A two-electron CdTe quantum dot in a magnetic field

Two electrons move in a continuous plane with ħω₀ = 1 meV of parabolic confinement and a perpendicular field of 0.2 T. CdTe is modelled by one band with m* = 0.096, dielectric constant 10.2 and |g*| = 1.6, taking 1 hartree = 27211.4 meV and μ_B = 0.057884 meV/T as exact. Is the ground state a singlet or a triplet?

Bounds on ε, on energies and on the fields at which levels change order are rounded outwards (lower ones down, upper ones up). Percentages come from the printed bounds.

In meV, ½ħω_c = 0.057884 × 0.2/0.096 = 0.120592, ħω = √(1² + 0.120592²) = 1.00724, and the effective hartree is 27211.4 × 0.096/10.2² = 25.1086. So the relative motion is p² + r²/4 + λ/r with λ = √(25.1086/1.00724) = 4.99281. If λ/r raises its lowest level of angular momentum m by ε, the energy is 1.00724(2 + m + ε) − 0.120592m, less 1.6 × 0.057884 × 0.2 = 0.018523 for the triplets of odd m. Only m ≥ 0 can win.

In the free state, Bazley gives ε ≥ min(λ/⟨r⟩, 2), and first order ε ≤ λ⟨r⟩/(2m + 1). The tangent 1/r ≥ 3/2a − r²/2a³ leaves an oscillator.
m | ⟨r⟩ | Bazley | a | tangent | first order
0 | √(π/2) | 2.000 | 2.3 | 3.2562 + 1(√0.1793 − 1), so 2.679 | 6.258
1 | (3/2)√(π/2) | 2.000 | 2.5 | 2.9957 + 2(√0.3609 − 1), so 2.197 | 3.129
2 | (15/8)√(π/2) | 2.000 | 2.8 | 2.6747 + 3(√0.5451 − 1), so 1.889 | 2.347

Now let f be that state times n powers of r. Rayleigh–Ritz gives upper bounds, and the inner projection λ/r ≥ λ|g⟩⟨g|r|g⟩⁻¹⟨g|, on the functions g = (free Hamiltonian − energy)f, gives lower ones.
m | at λ = 0 | simple bounds | n = 8
0 | 2.014 | [4.712, 8.318] | [5.36735, 5.36736]
1 | 2.883 | [5.095, 6.035] | [5.46384, 5.46385]
2 | 3.788 | [5.802, 6.152] | [5.92052, 5.92053]
The tangent at a = 3.1 puts m = 3 above 6.345 even with the Zeeman term, and rises by about 0.70 for each further m. So the ground state is the m = 0 singlet, with the m = 1 triplet 0.09648 to 0.09650 meV higher. Of the listed m, the simple bounds would leave m = 0, 1 and 2 open.

The first five m have these energies at other fields, where a higher m may lie lower.
B (T) | ħω | λ | m = 0 | m = 1 | m = 2 | m = 3 | m = 4
0 | √(1 + 0²) = 1.000 | 5.011 | [5.337, 5.338] | [5.570, 5.571] | [6.124, 6.125] | [6.839, 6.840] | [7.641, 7.642]
0.05 | √(1 + 0.030148²) = 1.0005 | 5.010 | [5.339, 5.340] | [5.537, 5.538] | [6.066, 6.067] | [6.747, 6.748] | [7.523, 7.524]
0.1 | √(1 + 0.06030²) = 1.002 | 5.006 | [5.344, 5.345] | [5.509, 5.510] | [6.013, 6.014] | [6.660, 6.661] | [7.412, 7.413]
0.3 | √(1 + 0.1809²) = 1.016 | 4.971 | [5.404, 5.405] | [5.434, 5.435] | [5.846, 5.847] | [6.366, 6.367] | [7.029, 7.030]
0.4 | √(1 + 0.241183²) = 1.02867 | 4.941 | [5.456, 5.457] | [5.420, 5.421] | [5.789, 5.790] | [6.250, 6.251] | [6.873, 6.874]
0.6 | √(1 + 0.36178²) = 1.0634 | 4.859 | [5.600, 5.601] | [5.436, 5.437] | [5.726, 5.727] | [6.076, 6.077] | [6.628, 6.629]

These selected pairs of levels provably change order:
m | n | between (T) | width/upper end | time
0 and 1 | 2 | not resolved | – | –
0 and 1 | 3 | 0.331 and 0.353 | 6.2% | 0.25 s
0 and 1 | 4 | 0.34512 and 0.34518 | 0.017% | 0.21 s
0 and 1 | 6 | 0.34514 and 0.34515 | 0.0029% | 0.17 s
1 and 3 | 8 | 1.48426 and 1.48427 | 0.00067% | 0.23 s
1 and 2 | 8 | 1.63941 and 1.63942 | 0.00061% | 0.23 s